Choosing N-representability conditions beyond P, Q and G: the valence electrons of [H₂Al···H···H]⁺ with H1 2.84 Å from Al and 0.78 Å from H5

The reacting complex [H₂Al···H···H]⁺, with H1 2.84 Å from Al and 0.78 Å from H5, in a straight line. It lies in the yz plane. Bond lengths in Å: Al–H3, Al–H4 1.55. We keep 6 electrons in 8 localized RHF/6-31G* orbitals, and freeze the other 10. Filled in the mean field: 1 = σ(H1–H5), 2 = σ(Al–H3), 3 = σ(Al–H4). Empty: 4 = px(Al), 5 = σ*(H1–H5), 6 = pz(Al), 7 = σ*(Al–H3), 8 = σ*(Al–H4).

H = Σ h_pq E_pq + ½ Σ (pq|rs)(E_pq E_rs − δ_qr E_ps), where E_pq = a_p†a_q + b_p†b_q, and a and b annihilate up and down electrons. Our bounds are for this finite model, defined by these rounded integrals, with h_pq = h_qp, (pq|rs) = (qp|rs) = (rs|pq) and all others zero. Repulsion integrals under 12 were replaced by their mean field. All energies are in millihartree.
h11 = −1981, h22 = −2040, h33 = −2040, h44 = −1601, h55 = −1279, h66 = −1662, h77 = −1480, h88 = −1480, h12 = −8, h13 = −8, h15 = −85, h16 = 8, h23 = −60, h26 = 5, h27 = 10, h28 = −38, h36 = 5, h37 = −38, h38 = 10, h56 = −85, h57 = −4, h58 = −4, h67 = −57, h68 = −57, h78 = −83
(11|11) = 629, (11|22) = 141, (11|33) = 141, (11|44) = 159, (11|55) = 618, (11|66) = 206, (11|77) = 150, (11|88) = 150, (22|22) = 538, (22|33) = 240, (22|44) = 287, (22|55) = 138, (22|66) = 285, (22|77) = 476, (22|88) = 249, (33|33) = 538, (33|44) = 287, (33|55) = 138, (33|66) = 285, (33|77) = 249, (33|88) = 476, (44|44) = 312, (44|55) = 155, (44|66) = 282, (44|77) = 279, (44|88) = 279, (55|55) = 653, (55|66) = 201, (55|77) = 147, (55|88) = 147, (66|66) = 328, (66|77) = 281, (66|88) = 281, (77|77) = 461, (77|88) = 253, (88|88) = 461
(15|15) = 167, (16|16) = 13, (24|24) = 24, (26|26) = 24, (27|27) = 119, (28|28) = 13, (34|34) = 24, (36|36) = 24, (37|37) = 13, (38|38) = 119, (46|46) = 20, (47|47) = 24, (48|48) = 24, (67|67) = 24, (68|68) = 24, (78|78) = 13
(11|15) = 15, (11|16) = −59, (11|26) = 19, (11|27) = 15, (11|36) = 19, (11|38) = 15, (11|67) = 14, (11|68) = 14, (11|78) = −12, (22|15) = 17, (22|16) = 13, (22|26) = −19, (22|27) = −93, (22|28) = −24, (22|36) = −12, (22|37) = 38, (22|38) = 26, (22|68) = −28, (22|78) = 22, (33|15) = 17, (33|16) = 13, (33|26) = −12, (33|27) = 26, (33|28) = 38, (33|36) = −19, (33|37) = −24, (33|38) = −93, (33|67) = −28, (33|78) = 22, (44|15) = 21, (44|16) = 13, (44|27) = 29, (44|38) = 29, (55|15) = −13, (55|16) = −57, (55|26) = 18, (55|27) = 15, (55|36) = 18, (55|38) = 15, (55|67) = 13, (55|68) = 13, (55|78) = −12, (66|15) = 34, (66|16) = 16, (66|27) = 29, (66|38) = 29, (77|15) = 19, (77|16) = 13, (77|27) = −99, (77|28) = −19, (77|37) = 30, (77|38) = 24, (77|68) = −17, (77|78) = 17, (88|15) = 19, (88|16) = 13, (88|27) = 24, (88|28) = 30, (88|37) = −19, (88|38) = −99, (88|67) = −17, (88|78) = 17
(15|56) = −21, (23|27) = 13, (23|38) = 13, (24|34) = 13, (24|47) = 22, (24|48) = 13, (26|27) = 14, (26|36) = 15, (26|67) = 19, (26|78) = −12, (27|28) = 13, (27|78) = −13, (34|47) = 13, (34|48) = 22, (36|38) = 14, (36|68) = 19, (36|78) = −12, (37|38) = 13, (38|78) = −13, (47|48) = 12

How cheaply can we bound the energy E of the lowest singlet to within 0.15? The variational 2-RDM (two-electron reduced density matrix) lower bound, or bootstrap, is a semidefinite program. Its unknowns are the one- and two-body moments (expectation values), and it minimizes ⟨H⟩ under conditions that the true state meets. The moments that it finds, the minimizer, need not be those of any state. They can be taken real, and averaged over spin rotations and the changes of orbitals' signs that leave H unchanged. We start with the sum rules ⟨N⟩ = 6, ⟨E_pq N⟩ = 6⟨E_pq⟩ and ⟨S²⟩ = 0, and with ⟨O†O⟩ ≥ 0 for every O that removes two electrons (the P condition), adds two (Q) or moves one (G). At each step we try further conditions, going on to larger ones, up to a limit, if none gains much. We shortlist them by their results, and from that list keep the cheapest that meets the target, or else the cheapest that gains at least three quarters as much as the best.

For orbital 1, say, n1 = E11, m1 = 2 − n1, S1 is its spin, and z1, s1 and d1 project on zero, single and double occupation. A configuration lists the number of electrons in each orbital. The upper bound comes from a trial state, here the lowest singlet eigenvector, at −8382.474. Its main configurations, with their weights rounded down, are 22200000 95.0%, 02202000 1.3%, 20200020 1.2%, 22000002 1.2%, 20200110 0.19%, 22000101 0.19%. Numbers are computed in floating point unless they are called proved. Proved bounds are rounded outwards. Unproved energies and gains can be off by 1 in their last digit, as we round them so that they add up. Working uses the printed numbers, an expectation value given without working uses the unrounded moments, and a 0 may be a small number rounded.

Step 1. P, Q and G give −8384.720, which leaves a gap of 2.246. We show a few of the moments, rounded, in units of 10⁻⁴. We mostly pick ones that differ a lot from the trial state's, or that a test below depends on.
moment | meaning | trial state | minimizer
d4 | px(Al) doubly occupied | 17 | 32
m1m2 | holes in σ(H1–H5) times holes in σ(Al–H3) | 10 | 228
m1m3 | holes in σ(H1–H5) times holes in σ(Al–H4) | 10 | 228
S1·S2 | spin correlation of σ(H1–H5) and σ(Al–H3) | 0 | −6
S2·S4 | spin correlation of σ(Al–H3) and px(Al) | 0 | −2
E32 | an electron from σ(Al–H3) to σ(Al–H4) | 21 | 77
E72² | a pair from σ(Al–H3) to σ*(Al–H3) | −2237 | −2295
Against the trial state, the minimizer changes the terms of H that move no electrons by +4.94. Among the others, it saves most on moving an electron from σ(Al–H3) to σ(Al–H4) (−0.77), then a pair from σ(Al–H3) to σ*(Al–H3) (−0.68), then a pair from σ(Al–H4) to σ*(Al–H4) (−0.68).
With K = n4 + n5 + n6 + n7 + n8 electrons excited, ⟨K(K − 1)⟩/⟨K⟩ would be 1 for double excitations alone. It is 1.06 in the trial state and 2.09 in the minimizer, whose excitations come in larger bunches.

Erdahl's T1 condition is ⟨O†O + OO†⟩ ≥ 0 for any sum O of products of three annihilators. The three-body terms cancel. T2 is like T1, but for products of a creator followed by two annihilators. The negative eigenvalues of the whole T1 matrix, over spin orbitals, add up to −737 in those units, with most weight on products of the orbitals 157 (7%), 158 (7%), 237 (7%) and 238 (7%). Those of T2 add up to −4792, led by 2†38 (3%), 3†27 (3%), 7†24 (3%) and 8†34 (3%).

To find the numbered tests, we scan thousands of simple inequalities at the minimizer, and pick a few that it breaks, favouring short ones with a large estimated gain. For contrast, we sometimes add one that it meets.

(1) An odd number of electrons in σ(H1–H5), σ(Al–H3) and σ*(H1–H5) leaves a net spin. With Y = m1 − m2 − n5 + 1 and T = S1 + S2 + S5, Y + 2Tz is odd, so its square is at least 1, and averaging over rotations gives 3Y² + 4T² ≥ 3.
⟨Y²⟩ = ⟨1 + 3 m1 − m2 − n5 + 2 z1 + 2 z2 + 2 d5 − 2 m1m2 − 2 m1n5 + 2 m2n5⟩ = 10000 + 3(302) − 413 − 286 + 2(145) + 2(186) + 2(140) − 2(228) − 2(569) + 2(169) = 9893
⟨T²⟩ = ⟨¾ s1 + ¾ s2 + ¾ s5 + 2 S1·S2 + 2 S1·S5 + 2 S2·S5⟩ = ¾(11) + ¾(40) + ¾(6) + 2(−6) + 2(0) + 2(−2) = 26.75
⟨3Y² + 4T² − 3⟩ = 3(9893) + 4(26.75) − 30000 = −214, which is impossible. The trial state gives 61. Mixing in 214/275 ≈ 78% of the trial state would repair it, so alone it can close at most that much of the gap.

(2) The spin of px(Al) can't pair fully with σ(Al–H3) and σ(Al–H4) at once. They have spin j ≤ 1, and its product with a spin ½ is at least −(j + 1)/2. So S4·(S2 + S3) ≥ −s4.
⟨s4 + S2·S4 + S3·S4⟩ = 1 + (−2) + (−2) = −3, which is impossible. The trial state gives 0.

Braces limit O to some orbitals. Three sets in braces give the orbitals for each of O's three factors. Doublet or quartet limits O to that spin. We can ask that a few orbitals have a positive reduced density matrix, with only the electron numbers and spins that the other orbitals can complete. Its higher moments are new unknowns, shared with any other condition on those orbitals.
A condition's cost is its number of Lagrange multipliers: one for an equation or inequality, and r(r + 1)/2 for each spin block with r rows, which makes 6304 for P, Q and G. Its least eigenvalue is that of its matrix at the current minimizer, in the moments' units, with a row for each distinct product of operators. Its gain is the rise in the bound when we add it and solve again. A density matrix has a row for each allowed state. Higher moments are chosen to make the least eigenvalue as large as possible, even where kept conditions share them.
To search for good orbitals for a type of condition, we estimate the gains of many choices, solve with up to three of the most promising, and list the best. Other candidates may just take the orbitals of a numbered test. In all we solve with 11 conditions, and list 7.
condition | cost | least eigenvalue | gain
(1) alone | 1 | – | 0.021
(2) alone | 1 | – | 0.012
density matrices of {2,3,4}, {2,3,6}, {2,3,7} and {2,3,8} | 420 | −2.0 | 0.905
quartet T2 on {1,2,3,6}†{2,6,7,8}{3,6,7,8} | 820 | −27 | 0.697
T1 on {2,3,6,7,8} | 875 | −27 | 0.573
density matrix of {2,3,7,8} | 902 | −1.0 | 1.116
quartet T2 on {2,3,6,7,8} | 1275 | −31 | 1.439
We keep the density matrix of {2,3,7,8}, and the gap falls to 1.130.

Step 2. The unit is now 10⁻⁵.
moment | meaning | trial state | minimizer
d4 | px(Al) doubly occupied | 166 | 233
m1m2 | holes in σ(H1–H5) times holes in σ(Al–H3) | 103 | 1942
m1m3 | holes in σ(H1–H5) times holes in σ(Al–H4) | 103 | 1942
m1n7 | holes in σ(H1–H5) times electrons in σ*(Al–H3) | 86 | 1212
E76 | an electron from pz(Al) to σ*(Al–H3) | 1068 | 1161
⟨K(K − 1)⟩/⟨K⟩ is 1.82, against 1.06 in the trial state.

The negative eigenvalues of T1 add up to −5108, led by 157 (11%), 158 (11%), 156 (9%) and 114 (6%). Those of T2 add up to −33782, led by 5†14 (4%), 2†15 (2%), 3†15 (2%) and 7†24 (2%).

(3) This tests the spins and occupations of σ(H1–H5), σ(Al–H4) and σ*(H1–H5) with the T2 operators u = E31a5 and v = E35a1, writing (u,v) for ⟨u†v + vu†⟩.
(u,u) = ⟨m1 − ½ m1m3 − ½ m1n5 + ½ m3n5 − 2 S1·S3⟩ = 2969 − ½(1942) − ½(5673) + ½(1510) − 2(−40) = −3.5, which is already impossible
(v,v) = ⟨m1 − ½ m1m3 − ½ m1n5 + ½ m3n5 − 2 S3·S5⟩ = 2969 − ½(1942) − ½(5673) + ½(1510) − 2(−6) = −71.5, which is already impossible
(u,v) = ⟨−½ m1 + ¼ m1m3 + ¼ m1n5 − ¼ m3n5 + S1·S3 − S1·S5 + S3·S5⟩ = −½(2969) + ¼(1942) + ¼(5673) − ¼(1510) + (−40) − 0 + (−6) = −4.25
For O = u + v, (O,O) = −3.5 + (−71.5) + 2(−4.25) = −83.5, which is impossible. The trial state gives 55. So alone it can close at most 83.5/138.5 ≈ 60% of the gap.

(4) An odd number of electrons in σ(H1–H5), σ*(H1–H5), σ*(Al–H3) and σ*(Al–H4) leaves a net spin. With Y = m1 − n5 − n7 − n8 + 1 and T = S1 + S5 − S7 − S8, Y + 2Tz is odd, so 3Y² + 4T² ≥ 3.
⟨Y²⟩ = ⟨1 + 3 m1 − n5 − n7 − n8 + 2 z1 + 2 d5 + 2 d7 + 2 d8 − 2 m1n5 − 2 m1n7 − 2 m1n8 + 2 n5n7 + 2 n5n8 + 2 n7n8⟩ = 100000 + 3(2969) − 2855 − 3088 − 3088 + 2(1457) + 2(1400) + 2(1342) + 2(1342) − 2(5673) − 2(1212) − 2(1212) + 2(801) + 2(801) + 2(370) = 98708
⟨T²⟩ = ⟨¾ s1 + ¾ s5 + ¾ s7 + ¾ s8 + 2 S1·S5 − 2 S1·S7 − 2 S1·S8 − 2 S5·S7 − 2 S5·S8 + 2 S7·S8⟩ = ¾(56) + ¾(54) + ¾(405) + ¾(405) + 2(0) − 2(2) − 2(2) − 2(2) − 2(2) + 2(−107) = 460
⟨3Y² + 4T² − 3⟩ = 3(98708) + 4(460) − 300000 = −2036, which is impossible. The trial state gives 1042. So alone it can close at most 2036/3078 ≈ 66% of the gap.

(5) W = S3·S4 − 3 S4·S6 vanishes unless px(Al) has an unpaired electron. If only orbital 3 has one too, W ≥ −¾, and if only 6 has, W ≥ −¾. If both have, W is −½ in the quartet and ½ ± ½√13 in the doublets. So, rounding down, W ≥ −(11/8) s4.
⟨(11/8) s4 + S3·S4 − 3 S4·S6⟩ = (11/8)(7) + (−14) − 3(13) ≈ −43, which is impossible. The trial state gives 0.

Occupation probabilities are only the diagonal of a density matrix: each pattern of up and down electrons on the orbitals gets a nonnegative probability.
We solve with 17 conditions, and list 12.
condition | cost | least eigenvalue | gain
(3) alone | 1 | – | 0.010
(4) alone | 1 | – | 0.019
(5) alone | 1 | – | 0.008
occupation probabilities of {1,3,5} | 36 | −3.6 | 0.018
density matrix of {3,4,6} | 105 | −1.4 | 0.009
(3) for every choice of orbitals | 168 | – | 0.017
quartet T2 on {2,6,7,8} | 300 | −84 | 0.060
density matrices of {1,2,5}, {1,3,5}, {1,5,6} and {5,6,8} | 420 | −19 | 0.219
quartet T2 on {2,3,6,7,8}†{2,6,8}{3,6,8} | 465 | −90 | 0.164
T1 on {1,3,5,6,7} | 875 | −151 | 0.219
quartet T2 on {2,3,6,7,8} | 1275 | −136 | 0.434
T2 on {1,2,3,6,7,8}†{5,6}{1,5,6} | 1347 | −132 | 0.164
We keep quartet T2 on {2,3,6,7,8}, and the gap falls to 0.696.

Step 3.
moment | meaning | trial state | minimizer
d4 | px(Al) doubly occupied | 166 | 216
m1m2 | holes in σ(H1–H5) times holes in σ(Al–H3) | 103 | 1672
m1m3 | holes in σ(H1–H5) times holes in σ(Al–H4) | 103 | 1672
m2n4 | holes in σ(Al–H3) times electrons in px(Al) | 348 | 831
E76 | an electron from pz(Al) to σ*(Al–H3) | 1068 | 1145
⟨K(K − 1)⟩/⟨K⟩ is 1.67, against 1.06 in the trial state.

The negative eigenvalues of T1 add up to −4916, led by 234 (17%), 157 (11%), 158 (11%) and 156 (6%). Those of T2 add up to −24479, led by 5†14 (4%), 2†15 (3%), 3†15 (3%) and 7†24 (3%).

(6) The spin of σ(H1–H5) can couple to px(Al) only while that holds one electron, and S1·S4 is −¾ in a singlet and ¼ in a triplet. So S1·S4 ≤ ¼ s4.
⟨¼ s4 − S1·S4⟩ = ¼(16) − 13 = −9, which is impossible. The trial state gives 0.

(7) An odd number of electrons in σ(Al–H3), σ(Al–H4) and px(Al) leaves a net spin. With Y = m2 + m3 − n4 − 1 and T = S2 + S3 + S4, Y + 2Tz is odd, so 3Y² + 4T² ≥ 3.
⟨Y²⟩ = ⟨1 − m2 − m3 + 3 n4 + 2 z2 + 2 z3 + 2 d4 + 2 m2m3 − 2 m2n4 − 2 m3n4⟩ = 100000 − 3770 − 3770 + 3(448) + 2(1739) + 2(1739) + 2(216) + 2(508) − 2(831) − 2(831) = 98884
⟨T²⟩ = ⟨¾ s2 + ¾ s3 + ¾ s4 + 2 S2·S3 + 2 S2·S4 + 2 S3·S4⟩ = ¾(292) + ¾(292) + ¾(16) + 2(−113) + 2(−19) + 2(−19) = 148
⟨3Y² + 4T² − 3⟩ = 3(98884) + 4(148) − 300000 = −2756, which is impossible. The trial state gives 601. So alone it can close at most 2756/3357 ≈ 82% of the gap.

We solve with 13 conditions, and list 10.
condition | cost | least eigenvalue | gain
(7) alone | 1 | – | 0.053
(6) alone | 1 | – | 0.002
(7) for every choice of orbitals | 56 | – | 0.053
(6) for every choice of orbitals | 56 | – | 0.006
density matrices of {1,2,5}, {1,5,6} and {2,3,4} | 315 | −15 | 0.244
T1 on {1,3,5,6,7} | 875 | −129 | 0.159
density matrix of {1,4,5,6} | 902 | −6.9 | 0.130
quartet T2 on {2,3,4,7,8}†{1,3,4,5}{2,3,4,5} | 1275 | −179 | 0.091
quartet T2 on {2,3,4,7,8} | 1275 | −102 | 0.074
T2 on {2,3,4,7,8}†{4}{2,3,6,7,8} | 1600 | −100 | 0.088
We keep the density matrices of {1,2,5}, {1,5,6} and {2,3,4}, and the gap falls to 0.452.

Step 4. The unit is now 10⁻⁴.
moment | meaning | trial state | minimizer
m1m3 | holes in σ(H1–H5) times holes in σ(Al–H4) | 10 | 154
m1n4 | holes in σ(H1–H5) times electrons in px(Al) | 1 | 61
m3n5 | holes in σ(Al–H4) times electrons in σ*(H1–H5) | 11 | 136
E72² | a pair from σ(Al–H3) to σ*(Al–H3) | −2237 | −2249
E83² | a pair from σ(Al–H4) to σ*(Al–H4) | −2237 | −2251
Against the trial state, the minimizer changes the terms of H that move no electrons by +1.47. Among the others, it saves most on moving a pair from σ(Al–H4) to σ*(Al–H4) (−0.16), then a pair from σ(Al–H3) to σ*(Al–H3) (−0.15), then an electron from pz(Al) to σ*(Al–H4) (−0.14).
⟨K(K − 1)⟩/⟨K⟩ is 1.39, against 1.06 in the trial state.

The negative eigenvalues of T1 add up to −417, led by 124 (13%), 358 (12%), 127 (11%) and 158 (8%). Those of T2 add up to −1628, led by 5†14 (4%), 1†38 (4%), 5†27 (3%) and 5†24 (3%).

T2′ extends T2 by letting each of its two squares add its own single annihilators, on any of the same orbitals, to O.
We solve with 20 conditions, and list 12. From a long list like this one we also drop some at random, but never the best of all.
condition | cost | least eigenvalue | gain
density matrices of {1,2,3}, {1,3,5} and {4,7,8} | 315 | −1.5 | 0.028
T1 on {1,5,6,7,8} | 875 | −5.4 | 0.046
T1 on {1,3,5,6,7} | 875 | −5.6 | 0.029
quartet T2 on {1,2,3,5,8} | 1275 | −7.9 | 0.022
quartet T2 on {1,2,3,6,7}†{1,3,5,8}{2,3,5,8} | 1275 | −8.5 | 0.025
density matrices of {1,2,3,5} and {3,4,7,8} | 1804 | −0.68 | 0.050
quartet T2 on {1,2,3,6}†{1,3,5,6}{2,3,5,6,7,8} | 2628 | −13 | 0.047
T1 on {2,3,4,6,7,8} | 2695 | −3.7 | 0.119
T1 on {1,3,7}{5,6,7,8}{1,2,3,5,7,8} | 3705 | −18 | 0.069
T1 on {1,2,3,5,6,7,8} | 6958 | −19 | 0.151
T2′ on {1,2,3,6}†{1,5}{1,2,3,5,6,7,8} | 7095 | −15 | 0.055
T1 on {1,2,3}{3,5,6,7,8}{1,2,4,5,6,7,8} | 8175 | −18 | 0.073
We keep T1 on {2,3,4,6,7,8}, and the gap falls to 0.333.

Step 5.
moment | meaning | trial state | minimizer
m1m3 | holes in σ(H1–H5) times holes in σ(Al–H4) | 10 | 144
m3n5 | holes in σ(Al–H4) times electrons in σ*(H1–H5) | 11 | 135
n4n5 | electrons in px(Al) times electrons in σ*(H1–H5) | 1 | 66
E83² | a pair from σ(Al–H4) to σ*(Al–H4) | −2237 | −2247
E32n5 | an electron from σ(Al–H3) to σ(Al–H4), times electrons in σ*(H1–H5) | 0 | 25
⟨K(K − 1)⟩/⟨K⟩ is 1.37, against 1.06 in the trial state.

The negative eigenvalues of T1 add up to −380, led by 124 (19%), 358 (13%), 114 (8%) and 127 (7%). Those of T2 add up to −1535, led by 5†14 (8%), 5†24 (5%), 1†38 (4%) and 6†14 (3%).

(8) X = m1 + m2 − 2 n4 − n7 takes integer values, so X² ≥ X.
⟨X⟩ = ⟨m1 + m2 − 2 n4 − n7⟩ = 291 + 368 − 2(38) − 301 = 282
⟨X²⟩ = ⟨m1 + m2 + 4 n4 + n7 + 2 z1 + 2 z2 + 8 d4 + 2 d7 + 2 m1m2 − 4 m1n4 − 2 m1n7 − 4 m2n4 − 2 m2n7 + 4 n4n7⟩ = 291 + 368 + 4(38) + 301 + 2(144) + 2(172) + 8(19) + 2(132) + 2(26) − 4(71) − 2(37) − 4(43) − 2(579) + 4(5) = 544
⟨½X(X − 1)⟩ = ½(544) − ½(282) = 131, so it holds. The trial state gives 265.

(9) This tests the amplitude for moving an electron from σ(Al–H3) to σ(Al–H4) with the T2 operators u = E54a2 and v = E54a3.
(u,u) = ⟨n4 − ½ m2n4 + ½ m2n5 − ½ n4n5 − 2 S4·S5⟩ = 38 − ½(43) + ½(18) − ½(66) − 2(0) = −7.5, which is already impossible
(v,v) = ⟨n4 − ½ m3n4 + ½ m3n5 − ½ n4n5 − 2 S4·S5⟩ = 38 − ½(43) + ½(135) − ½(66) − 2(0) = 51
(u,v) = ⟨½ E32n4 − ½ E32n5⟩ = ½(−29) − ½(25) = −27
For O = 3u + v, (O,O) = 9(−7.5) + 51 + 6(−27) = −178.5, which is impossible. The trial state gives 115. So alone it can close at most 178.5/293.5 ≈ 61% of the gap.

We solve with 13 conditions, and list 11.
condition | cost | least eigenvalue | gain
(9) alone | 1 | – | 0.001
density matrix of {1,3,5,8} | 902 | −0.57 | 0.013
density matrix of {1,2,4,7} | 902 | −0.09 | 0.003
T2 on {2,3,4,5} | 2380 | −9.8 | 0.002
quartet T2 on {1,3,4,6,7,8} | 4095 | −9.1 | 0.011
T1 on {1,2,3,5,6,7,8} | 6958 | −15 | 0.079
quartet T2 on {1,2,3,5,6,8}†{1,3,4,5,7,8}{2,3,4,5,7,8} | 8001 | −15 | 0.020
T2 on {1,2,3,5}†{1,2,3,5}{1,2,3,4,5,8} | 9852 | −15 | 0.014
quartet T2 on {2,4,5,6,7,8}†{1,3,4,5,6,7,8}{2,3,4,5,6,7,8} | 14196 | −11 | 0.070
T2′ on {1,2,3,4,6,7,8}†{1,5}{1,2,3,5,6,8} | 14262 | −32 | 0.059
all of T1 | 15792 | −16 | 0.107
We keep all of T1, and the gap falls to 0.226.

Step 6. The unit is now 10⁻⁵.
moment | meaning | trial state | minimizer
d4 | px(Al) doubly occupied | 166 | 183
m1m3 | holes in σ(H1–H5) times holes in σ(Al–H4) | 103 | 1151
m3n5 | holes in σ(Al–H4) times electrons in σ*(H1–H5) | 105 | 1112
E83² | a pair from σ(Al–H4) to σ*(Al–H4) | −22372 | −22451
E47E84 | electrons from σ*(Al–H3) to px(Al) and from px(Al) to σ*(Al–H4) | −4 | −22
⟨K(K − 1)⟩/⟨K⟩ is 1.31, against 1.06 in the trial state.

The negative eigenvalues of T2 add up to −3468, led by 5†15 (7%), 5†55 (4%), 8†38 (4%) and 6†14 (3%).

(10) This tests the amplitude for moving an electron from σ*(Al–H3) to σ*(Al–H4) with the T2 operators u = E47a4, v = E48a4, w = n4a7 and x = n4a8.
(u,u) = ⟨n4 − d4 − 2 S4·S7⟩ = 370 − 183 − 2(0) = 187
(v,v) = ⟨n4 − d4 − 2 S4·S8⟩ = 370 − 183 − 2(0) = 187
(w,w) = ⟨n4 + 2 d4⟩ = 370 + 2(183) = 736
(x,x) = ⟨n4 + 2 d4⟩ = 370 + 2(183) = 736
(u,v) = ⟨½ E87n4 + E47E84⟩ = ½(7) + (−22) = −18.5
(u,w) = ⟨−½ n4 − d4⟩ = −½(370) − 183 = −368
(u,x) = 0
(v,w) = 0
(v,x) = ⟨−½ n4 − d4⟩ = −½(370) − 183 = −368
(w,x) = 0
For O = 2u + 2v + w + x, (O,O) = 4(187) + 4(187) + 736 + 736 + 8(−18.5) + 4(−368) + 4(0) + 4(0) + 4(−368) + 2(0) = −124, which is impossible. The trial state gives 0.

condition | cost | least eigenvalue | gain
T2 on {4}†{4}{7,8} | 13 | −10 | 0.002
quartet T2 | 25200 | −23 | 0.077
We keep quartet T2, and the gap falls to 0.149.

These six additions cost 46179, and meet the target. Leaving out each addition in turn would lose 0.056, 0.000, 0.020, 0.000, 0.048 and 0.077. So T1 on {2,3,4,6,7,8}, the costliest that the target can spare, could now be dropped, which would save 2695 and leave a gap of 0.149. For comparison, P, Q and G would leave 0.645 with all of T1 at a cost of 15792, or 0.026 with all of T2′ at a cost of 164856.

For the conditions that we kept, the Lagrange multipliers write H as a constant plus terms with nonnegative expectation values (a sum-of-squares certificate, too long to print). Rounding them and the trial state, checking in exact arithmetic and rounding the result outwards proves −8382.624 ≤ E ≤ −8382.473. Strictly, that window is slightly wider than the target.
Evaluating the certificate in the trial state shows where the remaining gap is, rounded so as to add up: 0.011 in P, 0.002 in Q, 0.032 in G, 0.010 in the density matrix of {2,3,7,8}, 0.007 in the density matrices of {1,2,5}, {1,5,6} and {2,3,4}, 0.037 in all of T1 and 0.050 in quartet T2. The other conditions have under 0.001 each.